Ground state of 25 particles with the Riesz repulsion 1/r² in a 2D harmonic trap

25 identical classical particles move in 2 dimensions, each with the energy U = ρ²/2 at distance ρ from the centre. Each of the 300 pairs adds v = 1/r², with r the straight-line distance. Enclose the lowest energy E₀ over all configurations.

Bounds are rounded outwards (lower ones down, upper ones up). Gaps come from the printed bounds.

The tangent in r² at r = 2.66 gives v ≥ 0.28266 − 0.019975r² (rounded outwards). As Σ_pairs r² ≤ 25 Σρ², each particle is left with U − 0.499375ρ² ≥ 0, and E₀ ≥ 84.7. A regular 25-gon at ρ = 2.69 has the distances 0.674, 1.338, 1.981, 2.592, 3.162, 3.683, 4.145, 4.542, 4.868, 5.117, 5.285, 5.369. Unrounded, they give v = 2.199, 0.5586, 0.2549, 0.1489, 0.1000, 0.07373, 0.05819, 0.04846, 0.04220, 0.03820, 0.03581, 0.03469, with U = 3.61805, so E₀ ≤ 180.3.

The best of 600 numerical descents (one mirror line), with its particles grouped by ρ, and with distances and energies from the unrounded positions:
particles | ρ | azimuths φ (°) | nearest r | ΣU | Σv within
3 | 0.64 to 0.65 | 64 185 304 | 1.11 to 1.12 | 0.625 | 2.400
3 | 1.453 | 4 124 245 | 1.11 to 1.14 | 3.169 | 0.473
6 | 1.74 to 1.76 | 44 84 165 205 284 325 | 1.11 to 1.14 | 9.145 | 3.596
13 | 2.68 to 2.92 | 0 27 56 84 111 138 165 193 222 249 275 304 333 | 1.18 to 1.31 | 51.284 | 11.517
Pairs between rows add 4.452 (1 with 2), 7.164 (1 with 3), 5.228 (1 with 4), 6.735 (2 with 3), 7.068 (2 with 4), 15.588 (3 with 4). The total, verified and rounded up, gives E₀ ≤ 128.45.

Let K(x, x′) = Σ_m K_m(ρ, ρ′) cos m(φ − φ′). If each K_m is a positive semidefinite form in a few functions of ρ, then Σ_ij K, with i = j included, is a sum of squares. Subtracting it and sharing the one-body terms among the pairs gives E₀ ≥ 300 min [v − 2K(x, x′) + W(x) + W(x′)] with W = [U − K(x, x)]/24. With functions adapted to the trial configuration above, a semidefinite program picks K at sampled positions, and the minimum is then bounded rigorously on small cells, and far out by the growth of U. Its dual, the relaxed optimum, is a pair distribution that no configuration need have. The table gives its (uncertified) particle count and mean ρ in zones cut midway between the rows above, omitting zones with under 0.01 and merging neighbours whose means nearly coincide. Gaps are relative to 25a|v′(a)| = 35.9, with a = 1.18 the median nearest distance.
functions for m = 0, 1, … | relaxed optimum | lower bound | gap | seconds
4 2 1 1 1 | 0.37 at 0.62, 19.14 at 1.57, 5.49 at 2.97 | 105.9 | 63% | 4.4
5 3 2 2 2 1 1 1 | 7.45 at 1, 4.08 at 2.01, 13.47 at 2.57 | 119.12 | 26% | 4.6
6 5 4 4 3 3 2 2 1 1 1 | 1.95 at 0.4, 6.97 at 1.4, 2.14 at 1.83, 13.94 at 2.72 | 126.96 | 4.2% | 5.2
8 7 6 6 5 5 4 4 3 3 2 2 2 1 1 1 1 | 3.59 at 0.72, 8.66 at 1.7, 12.75 at 2.81 | 128.16 | 0.81% | 9.5
11 9 8 8 8 7 7 6 6 5 5 4 4 4 3 3 2 2 2 2 1 1 1 | 3.22 at 0.68, 2.23 at 1.46, 6.67 at 1.75, 12.88 at 2.81 | 128.29 | 0.45% | 20

A harmonic costs nothing on a thin ring where its own sum vanishes. On the trial's largest row, the unrounded angles give Σ_ij cos m(φ − φ′) = 0.003, 0.002, 0.07, 0.07, 0.002, 0.02, 0.01, 0.001, 0.38, 0.69, 0.07, 0.45, 163.51, 0.7 for m = 1 to 14. Of the best kernel's gap of 0.16 (with shares from unrounded values), 17% is the trial's Σ_ij K, led by m = 9 (4%). Passing from sampled positions to whole cells loses 55%, and the rest is pairs above the minimum.

The number n of particles with ρ < 1.0625 is 3 in the trial and 3.22 in the best kernel's relaxed optimum. Once n is fixed, pairs with two, one or no particles there can have separate minima. For n = 3 a new kernel gives 3 × 0.42331 + 66 × 0.42669 + 231 × 0.42801 ≥ 128.30. One more kernel is made for n = 0 to 2 together and one for n = 4 to 25 together (69 s in all), and each n takes the best bound from any kernel, the earlier ones included:
n | E, at least
0 | 128.59
1 | 128.51
2 | 128.39
3 | 128.30
4 | 128.32
5 | 128.41
6 to 25 | 128.50
Bounds above 128.45 rule out all but n = 2 to 5 for a ground state. In all, 128.30 ≤ E₀ ≤ 128.45, a gap of 0.42% against the tangent's 122%.